Delsarte–Yudin bounds for 13 pure states on ℂP⁴ with the logarithmic repulsion −ln r

N = 13 pure states of a system with 5 levels act as classical particles. Unit vectors x and y have the distance r = √(1 − |⟨x,y⟩|²). The energy E sums −ln r over all 78 pairs, and E₀ is its minimum.

Bounds are rounded outwards (lower ones down, upper ones up). Gaps come from the printed bounds.

With t = |⟨x,y⟩|², a pair has f(t) = −½ ln(1 − t). The zonal polynomials of ℂP⁴ are P₁ = (5t − 1)/4, P₂ = (21t² − 12t + 1)/10, P₃ = (84t³ − 84t² + 21t − 1)/20, P₄ = (330t⁴ − 480t³ + 216t² − 32t + 1)/35, … By the addition theorem, each structure factor S_k = 1 + (2/13) Σ_pairs P_k(t) is a sum of squares. For h = Σ c_k P_k,
E = 84.5 c₀ − 6.5 h(1) + Σ_pairs (f − h) + 6.5 Σ_(k≥1) c_k S_k,
so E₀ ≥ 84.5 c₀ − 6.5 h(1) if h ≤ f and c₁, c₂, … ≥ 0.

Where should h touch f? The uniform moments are ⟨t^j⟩ = 1/5, 1/15, … If S₁ to S_m vanished, a particle's 12 partners would have Σ t^j = 13⟨t^j⟩ − 1 = 8/5, −2/15, … up to j = m. Rule m, the Gauss or Radau quadrature for these sums, puts w partners at each root t of a polynomial. As f's derivatives are nonnegative, its Hermite interpolant there is an h ≤ f. Each has c_k ≥ 0, and proves E₀ ≥ 6.5 Σ w f. The last column is the rule's own 1 + Σ w P_(m+1)(t), which no real configuration can make negative. All entries are calculated from the unrounded t and w.
m | polynomial | t (w) | f(t) | lower bound | S_(m+1)
1 | 15t − 2 | 2/15 (12) | 0.07155 | 5.58093 | 0.73
At m = 2, the rule has a root outside (0, 1). Rule 1 has S₃ = 1.3, S₄ = 0.84, S₅ = 1.0, S₆ = 1.0, S₇ = 0.96, and nothing negative up to k = 12, so by duality those degrees add nothing.

The tangent at t = 0.13 is, to 7 decimals,
h = 0.069631 + 0.5747126(t − 0.13)
= −0.0050816 + 0.5747126t
= 0.1098609 + 0.4597701 P₁.
Here f − h = (t − 0.13)² f⁽²⁾(ξ)/2 ≥ 0, h(1) = 0.569631 and E₀ ≥ 5.5806.

The best of 1000 numerical descents has, numerically, 5 kinds of site (3 + 3 + 3 + 3 + 1), with t from 0.115 to 0.155. Its verified energy gives 5.58093 ≤ E₀ ≤ 5.58354. Random positions average 9.750, so the correlation energy (the amount that the upper bound saves) is 4.166. Relative to the correlation energy, the gap is 0.063% at degree 1.

Of the remaining gap of 0.00261, Σ (f − h) supplies 92.6% (all shares are uncertified, and from unrounded values). Here the trial's pairs are assigned to the relaxed optimum's nearest shell in t:
r | partners, relaxed | partners, trial | share of gap
0.931 | 12.0 | 12 | 92.6%
The S_k supply 7.4%. Forbidding P_k at degree 1 adds the last column to the relative gap. A 0 means zero within the solvers' tolerance.
k | c_k | relaxed S_k | trial S_k | share of gap | loss
1 | 0.462 | 0 | 6.4×10⁻⁵ | 7.4% | 134%

No slack term can exceed the gap, so a ground state has every r in [0.88, 0.98] (by interval bounds on the last f − h; the trial's least is 0.919) and S₁ ≤ 0.00261/(6.5c₁) ≤ 0.00087.